A sum of squares for two coupled anharmonic coordinates

(a) A particle in two dimensions has H = −∇² + V with V = 4x⁴ + 4y⁴ + 4xy (ħ²/2m = 1). E₀ is its lowest energy. Enclose E₀ between a sum of squares and a Gaussian.
(b) As in (a), with V = 4x⁴ + 9y⁴ + 4xy.

Bounds are rounded outwards (lower ones down, upper ones up). Gaps and percentages come from the rounded numbers as printed.

(a) For any real vector field W, H = ΣAᵢ†Aᵢ + U with Aᵢ = ∂ᵢ + Wᵢ and U = V + div W − |W|². So E₀ ≥ min U.

W = (x, y) has div W = 2 and |W|² = x² + y², so
  U = 4x⁴ + 4y⁴ − x² + 4xy − y² + 2
    = 4(x² − y²/8 − 3/8)² + (63/16)(y² − 3/7)² + x²y² + 2(x + y)² + 5/7
and E₀ ≥ 5/7 > 0.71.

W = (5x/3 + 2y/3, 2x/3 + 4y/3) has div W = 3 and |W|² = 29x²/9 + 4xy + 20y²/9, so
  U = 4x⁴ + 4y⁴ − 29x²/9 − 20y²/9 + 3
    = 4(x² − 29/72)² + 4(y² − 5/18)² + 2647/1296
and E₀ ≥ 2647/1296 > 2.04.

Upper bound. Let ψ² be Gaussian with covariance C = [[α, κ], [κ, β]] and mean 0, so that its kinetic energy is tr C⁻¹/4. Here ⟨V⟩ = 12α² + 12β² + 4κ. With α = 1/4, β = 1/4 and κ = −1/20, E₀ ≤ (25/24 + 25/24) + (3/4 + 3/4 − 1/5) = 203/60 < 3.39.

So 2.04 ≤ E₀ ≤ 3.39, a gap of 36% of the zero-point energy (3.77). Numerically (uncertified) E₀ ≈ 3.268. On the same scale the lower bounds 0.71 and 2.04 miss it by 68% and 33%, and the upper by 3.2%.

(b) W = (x, y) has div W = 2 and |W|² = x² + y², so
  U = 4x⁴ + 9y⁴ − x² + 4xy − y² + 2
    = 4(x² − y²/8 − 3/8)² + (143/16)(y² − 27/143)² + x²y² + 2(x + y)² + 160/143
and E₀ ≥ 160/143 > 1.11.

W = (x, 2y) has div W = 3 and |W|² = x² + 4y², so
  U = 4x⁴ + 9y⁴ − x² + 4xy − 4y² + 3
    = 4(x² − y²/8 − 3/8)² + (143/16)(y² − 51/143)² + x²y² + 2(x + y)² + 186/143
and E₀ ≥ 186/143 > 1.30.

W = (3x/2 + y/2, x/2 + 2y) has div W = 7/2 and |W|² = 5x²/2 + 7xy/2 + 17y²/4, so
  U = 4x⁴ + 9y⁴ − 5x²/2 + xy/2 − 17y²/4 + 7/2
    = 4(x² − y²/8 − 5/16)² + (143/16)(y² − 73/286)² + (xy + 1/4)² + 5639/2288
and E₀ ≥ 5639/2288 > 2.46.

Upper bound. Here ⟨V⟩ = 12α² + 27β² + 4κ. With α = 1/4, β = 1/6 and κ = −1/30, E₀ ≤ (75/73 + 225/146) + (3/4 + 3/4 − 2/15) = 4309/1095 < 3.94.

So 2.46 ≤ E₀ ≤ 3.94, a gap of 36% of the zero-point energy (4.16). Numerically (uncertified) E₀ ≈ 3.825. On the same scale the lower bounds 1.11, 1.30 and 2.46 miss it by 65%, 61% and 33%, and the upper by 2.8%.